The magnetization curve of the spin-(½, 1, ½, 2) Heisenberg chain with bond pattern J, J, J′, J′

Each cell n ∈ ℤ has spins aₙ, bₙ, cₙ and dₙ of lengths ½, 1, ½ and 2 (ħ = 1), and

H = H₀ − h Sᶻ_total, with H₀ = Σₙ [aₙ·bₙ + bₙ·cₙ + 2 (cₙ·dₙ + dₙ·aₙ₊₁)].

Bound M, the ground state's Sᶻ per cell, for h ≥ 0.

Bounds on energies, M and h are rounded outwards (lower ones down, upper ones up). Widths come from the printed bounds.

Let e(h) be the ground-state energy per cell. At h = 3.6, the translates of

K = 0.7 a₁·b₁ + 0.3 a₂·b₂ + b₁·c₁ + 2 c₁·d₁ + 2 d₁·a₂ − 0.7 aᶻ₁ − 2.9 aᶻ₂ − 3.6 bᶻ₁ − 3.6 cᶻ₁ − 3.6 dᶻ₁

add up to H. The lowest sectors of K begin at −13.749 for total Sᶻ = ½ (65 states), −13.870 for 3/2 (54), −13.964 for 5/2 (36) and −13.910 for 7/2 (18). So e(3.6) ≥ −13.964.

Below, L ≤ e comes in the same way from clusters of up to eight spins, with optimized weights. These are separate certificates, which are not printed, and L(3.6) = −13.95104 improves on the bound from K. A matrix-product state with ⟨H₀⟩ ≤ ε and magnetization m (both rounded safely) gives e ≤ U = ε − hm, rounded up. Reversing all spins shows that M ≥ 0 for h > 0. A ground state at h is a trial state at h′, so (h′ − h)M ≤ U(h) − L(h′), and the best h′ on each side gives the last column. A cluster certificate proves M = 4 for h > 6.829.

h | ε | m | U | L | proved M
0 | −6.7504 | 2 | −6.7504 | −6.7572 | within ±2.01
0.6 | −6.7504 | 2 | −7.9504 | −7.952 | 1.988 to 2.001
1.2 | −6.7504 | 2 | −9.1504 | −9.1515 | 1.9973 to 2.0003
1.8 | −6.75045 | 2 | −10.35045 | −10.35122 | 1.9987 to 2.0004
2.4 | −6.75045 | 2 | −11.55045 | −11.55107 | 1.9991 to 2.0005
3 | −6.75045 | 2 | −12.75045 | −12.75101 | 1.9994 to 2.0010
3.6 | −6.75045 | 2 | −13.95045 | −13.95104 | 1.9995 to 2.0021
4.2 | −6.7504 | 2 | −15.1504 | −15.1517 | 1.9996 to 2.0090
4.8 | −6.7504 | 2 | −16.3504 | −16.3558 | 1.99 to 2.70
5.4 | −1.7634 | 3 | −17.9634 | −17.9666 | 2.67 to 3.01
6 | −1.7634 | 3 | −19.7634 | −19.7653 | 2.9946 to 3.0032
6.6 | −1.7634 | 3 | −21.5634 | −21.5653 | 2.99 to 3.73
7.2 | 5 | 4 | −23.8 | −23.8 | 4

The trial energy −6.75045 − 2h exceeds L(0.6) by at most 0.00155 and L(4.2) by at most 0.00125, so 2 − 0.00155/(h − 0.6) ≤ M ≤ 2 + 0.00125/(4.2 − h) in between. For 1.2 ≤ h ≤ 3.6, this keeps M within 1.9974 to 2.0021, where 2 is 1/2 of saturation. The trial state at h = 1.8 has, averaged over n, ⟨aᶻₙ⟩ = −0.329, ⟨bᶻₙ⟩ = 0.971, ⟨cᶻₙ⟩ = −0.329, ⟨dᶻₙ⟩ = 1.687, ⟨aₙ·bₙ⟩ = −0.486, ⟨bₙ·cₙ⟩ = −0.486, ⟨cₙ·dₙ⟩ = −1.445 and ⟨dₙ·aₙ₊₁⟩ = −1.445.

The trial energy −1.7634 − 3h exceeds L(5.4) by at most 0.0032 and L(6.6) by at most 0.0019, so 3 − 0.0032/(h − 5.4) ≤ M ≤ 3 + 0.0019/(6.6 − h) in between. For 5.7 ≤ h ≤ 6.3, this keeps M within 2.989 to 3.007, where 3 is 3/4 of saturation. The trial state at h = 5.4 has, averaged over n, ⟨aᶻₙ⟩ = 0.134, ⟨bᶻₙ⟩ = 0.990, ⟨cᶻₙ⟩ = 0.134, ⟨dᶻₙ⟩ = 1.742, ⟨aₙ·bₙ⟩ = 0.068, ⟨bₙ·cₙ⟩ = 0.068, ⟨cₙ·dₙ⟩ = −0.475 and ⟨dₙ·aₙ₊₁⟩ = −0.475.

At h = 2.4, the rows 1.2 and 3.6 give (−9.1515 + 11.55045)/1.2 ≤ M ≤ (−11.55045 + 13.95104)/1.2. That interval depends on the cluster (a run of sites in the order a₁, b₁, c₁, d₁, a₂, …) as follows. The row a₁…b₂ beats the −13.964 of K on the same cluster, because K has simple weights in place of the optimal ones.

best of up to three clusters of each length, by the sum of both L | L(1.2) | L(3.6) | M(2.4) | width, as a part of saturation | time
b₁…b₂ | −9.182 | −14.049 | 1.97 to 2.09 | 3.0% | 0.07 s
a₁…b₂ | −9.1534 | −13.9551 | 1.9975 to 2.0039 | 0.16% | 0.2 s
a₁…c₂ | −9.152 | −13.9524 | 1.9987 to 2.0017 | 0.075% | 0.4 s
first table (up to 8 spins) | −9.1515 | −13.95104 | 1.9991 to 2.0005 | 0.035% | 0.9 s

The rounded table can't prove an exactly flat plateau, but it limits how wide one can be. A state of magnetization M has ⟨H₀⟩ ≥ L + hM for every row of the first table. To be a ground state it must lie at or below every trial energy, which is possible only between the fields listed here for chosen values of M.

M | ⟨H₀⟩ ≥ | lowest h | highest h
0 | −6.7572 | 0 | (−6.75045 + 6.7572)/2 ≤ 0.01
1 | −6.7572 | 0 | (−6.75045 + 6.7572)/(2 − 1) ≤ 0.01
2 | −6.75101 | 0 | (−1.7634 + 6.75101)/(3 − 2) ≤ 4.99
3 | −1.7653 | (−1.7653 + 6.75045)/(3 − 2) ≥ 4.98 | (5 + 1.7653)/(4 − 3) ≤ 6.77